Weighted clusters for the spin-1 Heisenberg model on a six-coordinated tetragonal net, J = (1, 0.6)

Spins 1 sit on an infinite six-coordinated tetragonal net. Its 3D cell has four sites (A1 to A4), and A4(1,0,−1) is A4 shifted by (1,0,−1) cells. Each cell's twelve bonds form two symmetry classes:
class 1, J₁ = 1: A1–A4(1,0,−1), A1–A4(0,−1,−1), A2–A3, A2–A3(1,−1,0) (making chains)
class 2, J₂ = 0.6: A1–A2, A1–A2(1,0,0), A1–A2(0,−1,0), A1–A2(1,−1,0), A3–A4, A3–A4(−1,0,0), A3–A4(0,1,0), A3–A4(−1,1,0) (making sheets)
H = Σ J Sᵢ·Sⱼ counts each bond once, with ħ = 1. Bound the ground-state energy per site, e.

Bounds are rounded outwards (lower ones down, upper ones up), and a tiny safety margin can shift even round values. Gaps and percentages come from the printed numbers.

Let c₁, c₂ be the means of ⟨S·S⟩ over each class. Then e = c₁ + 1.2 c₂. Adding angular momenta shows 2c₁ + 2c₂ ≥ −5 on a four-arm star (A1, A2, A2(1,0,0), A4(1,0,−1), A4(0,−1,−1)) and 2c₁ + 4c₂ ≥ −7 on a six-arm star (A1, A2, A2(1,0,0), A2(0,−1,0), A2(1,−1,0), A4(1,0,−1), A4(0,−1,−1)). Multiplying by 0.4 and 0.1 and summing gives e ≥ −2.7000.

Any state bounds e from above. These repeat a unit along the given cell vectors, perhaps with commuting or disjoint gates on top, so that interval arithmetic can evaluate them on the infinite lattice.
optimized unit | repeated by | e ≤
four unentangled spins | (1,0,0) (0,1,0) (0,0,1) | −2.2 + 10⁻⁶
four spins with 12 commuting gates exp(−iθSᶻSᶻ), one a bond, in local axes | (1,0,0) (0,1,0) (0,0,1) | −2.4053
two 10-site clusters | (2,−1,0) (1,2,0) (1,0,1) | −2.3163
two 10-site clusters joined by six 3-site and one 2-site gate | (2,−1,0) (1,2,0) (0,0,1) | −2.3552

For Anderson's cluster bound, spread one cell's total couplings, 4 for c₁ and 4.8 for c₂, over the matching terms in a cluster, to make an operator W. Averaged over its symmetry copies, ⟨W⟩ = 4e in the ground state, so e ≥ λ/4 for its lowest eigenvalue λ. The weights can be tuned, and other terms added with weights that cancel over equivalent places, since neither changes that average. These are six of 47 clusters tried with tuned weights, each the best trade-off of bound and simplicity in its size range, except V, picked as a weaker contrast:
I, a class-2 bond with two of its ten neighbours: A1, A2, A3(1,−1,0), A1(−1,1,0)
II, A1 with four of its six neighbours: A1, A2, A2(1,−1,0), A4(1,0,−1), A4(0,−1,−1)
III, A1 with its six neighbours: A1, A2, A2(1,−1,0), A2(1,0,0), A2(0,−1,0), A4(1,0,−1), A4(0,−1,−1)
IV, A1 with its six neighbours and one further site: A1, A2, A2(1,−1,0), A3(1,−1,0), A2(1,0,0), A2(0,−1,0), A4(1,0,−1), A4(0,−1,−1)
V, a square with four of its 16 neighbours: A1, A2, A3(1,−1,0), A2(1,−1,0), A2(1,0,0), A2(0,−1,0), A4, A4(1,−1,0)
VI, A1 with its six neighbours and three further sites: A1, A2, A2(1,−1,0), A3(1,−1,0), A2(1,0,0), A2(0,−1,0), A4(1,0,−1), A4(0,−1,−1), A1(1,1,0), A1(−1,−1,0)

The table has certified lower bounds on e, with the number of free weights in brackets. The gap is from a row's best bound to the best trial state's energy, relative to that energy's magnitude, 2.4053.
cluster | sites | bonds by class | equal weights | tuned weights | added pair terms | added four-site terms | gap | seconds
I | 4 | 1+2 | −2.9777 | −2.9777 (1) | −2.9777 (2) | none free | 24% | <0.1
II | 5 | 2+2 | −2.7544 | none free | −2.7544 (2) | none free | 15% | 0.1
III | 7 | 2+4 | −2.5905 | −2.5905 (1) | −2.5905 (4) | none free | 7.7% | 0.1
IV | 8 | 4+4 | −2.6698 | −2.5879 (2) | −2.5849 (8) | none free | 7.5% | 0.5
V | 8 | 2+6 | −2.7724 | −2.7308 (2) | −2.6965 (8) | none free | 12% | 0.5
VI | 10 | 6+6 | −2.8066 | −2.5842 (4) | −2.5828 (14) | not run | 7.4% | 9
On VI, tuned weights close 55% of the gap from −2.8066 and added pair terms 0.35%. The 7 sites of III beat the 8 of V by 0.106.

Number the sites of III from 1 to 7. Equal weights put 2 for c₁ on 1–6, 1–7; 1.2 for c₂ on 1–2, 1–3, 1–4, 1–5. For total Sᶻ = 3, 4, 5, 6, 7, W's lowest levels are −10.3618, −10.3618, −10.3618, −1.5818, 8.8000, and no other sector goes below the least of them. Interval Cholesky factorization proves W ≥ −10.3618, so e ≥ −2.5905.

The best lower bound is the table's entry for VI with added pair terms, whose certificate isn't printed. So −2.5828 ≤ e ≤ −2.4053, which is 0.2053 to 0.3828 below the unentangled state's −2.2. Quantum Monte Carlo on 1024 sites at temperature 1/20 gives an uncertified −2.4308 ± 0.0005, 86% of the way from the lower bound to the upper.
uncertified mean | optimum of cluster VI | best trial state | difference × coefficient in e
c₁ | −1.2400 | −1.1532 | 0.0868
c₂ | −1.1189 | −1.0434 | 0.0906
The last column adds up to 0.1774, which differs from cluster VI's gap of 0.1775 owing to rounding.

Retuning cluster IV, without added terms, at other values of J₂ gives these bounds, beside its uncertified means:
J₂ | e ≥ | c₁ | c₂
0 | −1.5001 | −1.50 | 0.09
0.2 | −1.7750 | −1.43 | −0.87
0.4 | −2.1596 | −1.34 | −1.03
0.8 | −3.0378 | −1.21 | −1.14
1 | −3.5001 | −1.17 | −1.17
1.4 | −4.4473 | −1.09 | −1.20
Used as a trial state at another J₂, the original ground state has energy e + (2c₂)(J₂ − 0.6), which can't be below that row's bound. Since e ≤ −2.4053, J₂ = 1.4 gives c₂ ≥ (−4.4473 + 2.4053)/1.6 ≥ −1.277 and J₂ = 0.2 gives c₂ ≤ (−1.7750 + 2.4053)/(−0.8) ≤ −0.787.